Building a superpotential for an exponential wall in four dimensions, one function at a time

In the continuum in four dimensions, H = −∇² + V(r) (ħ = 1, mass ½), with V(r) = 25e^r. Bound the lowest level E with ℓ = 0 and with ℓ = 2 by factorizing H. Errors are relative to the kinetic energy.

Bounds are rounded outwards (lower ones down, upper ones up). Errors come from the printed numbers, unless stated otherwise.

For ℓ = 0 and any φ(r), let A = d/dr − 3/(2r) + φ. On reduced radial functions H = A†A + L, where L = V + φ′ + 3φ/r − φ², so E ≥ inf L (Barta), as A†A ≥ 0. If the solution of Au = 0 has a finite norm and energy, it gives the upper bound ⟨L⟩. Maximizing inf L is a convex problem. Of 27 candidate terms, each step adds the one that does best and can be rounded and proved in interval arithmetic, with near ties going to the shorter formula. A few of the others, picked by rank, are compared with it, using unrounded and uncertified optima. The tables give each step's bounds, L at a few radii, and the time to round and prove the lower bound. Errors are measured from the middle of the node count's interval.

1. Alone, r e^(−0.5r) leaves an error of 9.3%. Using r/√(1 + r²) instead would make it 1.2 times as large, and using r e^(−0.25r²) instead would make it 1.8 times as large. With φ = 8r e^(−0.5r), L = 25e^r + 32e^(−0.5r) − 4r e^(−0.5r) − 64r²e^(−r) ≥ 54.7, tightest at r ≈ 0.56.
2. Adding r/(1 + r²) removes 90% of the error. That gain would be 99% as large with r e^(−r²), under 1% with 1/√r and under 1% with a constant. With φ = 15.2r e^(−0.5r) − 6.854r/(1 + r²), L = 25e^r + 60.8e^(−0.5r) − 7.6r e^(−0.5r) − 27.416/(1 + r²) − 231.04r²e^(−r) + 208.3616r²e^(−0.5r)/(1 + r²) − 33.269316r²/(1 + r²)² ≥ 55.74, tightest at r ≈ 0.40 and 0.77.
3. Adding r/√(0.01 + r²) removes 24% of the error. That gain would be 68% as large with r/(0.01 + r²), under 1% with 1/√r and under 1% with a constant. With φ = 15r e^(−0.5r) − 6.51r/(1 + r²) − 0.073r/√(0.01 + r²), φ′ = (15 − 7.5r)e^(−0.5r) + 6.51(1 + r)(r − 1)/(1 + r²)² − 0.73/(1 + 100r²)^(3/2) and L ≥ 55.768, tightest at r ≈ 0.35 and 0.76.

A validated node count gives 55.8564 < E < 55.8565, with a kinetic energy near 12.4.
step | lower | error | upper | error | L(0.1) | L(0.33) | L(0.52) | L(0.74) | L(1) | time
1 | 54.7 | 9.3% | u ∉ L² | – | 57.1 | 55.8 | 54.8 | 55.7 | 61.4 | 30 ms
2 | 55.74 | 0.94% | u ∉ L² | – | 57.14 | 55.79 | 55.78 | 55.75 | 56.39 | 60 ms
3 | 55.768 | 0.71% | u ∉ L² | – | 55.995 | 55.771 | 55.828 | 55.776 | 56.520 | 0.1 s

Refitting without one term multiplies the final unrounded error by 26 (r e^(−0.5r)), 12 (r/(1 + r²)) and 1.3 (r/√(0.01 + r²)). At step 3 the dual optimum (uncertified), the lowest-energy distribution that these terms can't rule out, puts probabilities 0.007, 0.536 and 0.457 at r ≈ 0.0314, 0.360 and 0.747. Its ⟨r⟩ ≈ 0.535 and ⟨V⟩ ≈ 43.5 compare with the true 0.532 and 43.4.

For ℓ = 2, L = V + φ′ + 7φ/r − φ².

1. Alone, r/(4 + r²) leaves an error of 6.3%. Using r/√(4 + r²) instead would make it 1.1 times as large, and using r e^(−0.25r²) instead would make it 1.2 times as large. With φ = 27r/(4 + r²), L = 25e^r + 216/(4 + r²) − 783r²/(4 + r²)² ≥ 78.8, tightest at r ≈ 0 and 0.84.
2. Adding r e^(−0.25r²) removes 47% of the error. That gain would be 27% as large with r/√(4 + r²). With φ = 113r/(4 + r²) − 21.43r e^(−0.25r²), L = 25e^r + 904/(4 + r²) − 12995r²/(4 + r²)² − 171.44e^(−0.25r²) + 10.715r²e^(−0.25r²) + 4843.18r²e^(−0.25r²)/(4 + r²) − 459.2449r²e^(−0.5r²) ≥ 79.51, tightest at r ≈ 0 and 0.92.
3. Adding 1/r removes 30% of the error. That gain would be about as large with r e^(−25r²). With φ = 115r/(4 + r²) − 22.2r e^(−0.25r²) + 0.0008/r, L = 0.00479936/r² + 25e^r + 919.816/(4 + r²) − 13455r²/(4 + r²)² − 177.56448e^(−0.25r²) + 11.1r²e^(−0.25r²) + 5106r²e^(−0.25r²)/(4 + r²) − 492.84r²e^(−0.5r²) ≥ 79.75, tightest at r ≈ 0.79.

A validated node count gives 80.301 < E < 80.302, with a kinetic energy near 23.7.
step | lower | error | upper | error | L(0.3) | L(0.58) | L(0.79) | L(1) | time
1 | 78.8 | 6.3% | not found | – | 82.3 | 80.5 | 78.9 | 79.8 | 30 ms
2 | 79.51 | 3.3% | not found | – | 82.86 | 81.18 | 79.79 | 79.61 | 60 ms
3 | 79.75 | 2.3% | not found | – | 81.12 | 80.30 | 79.76 | 80.47 | 0.1 s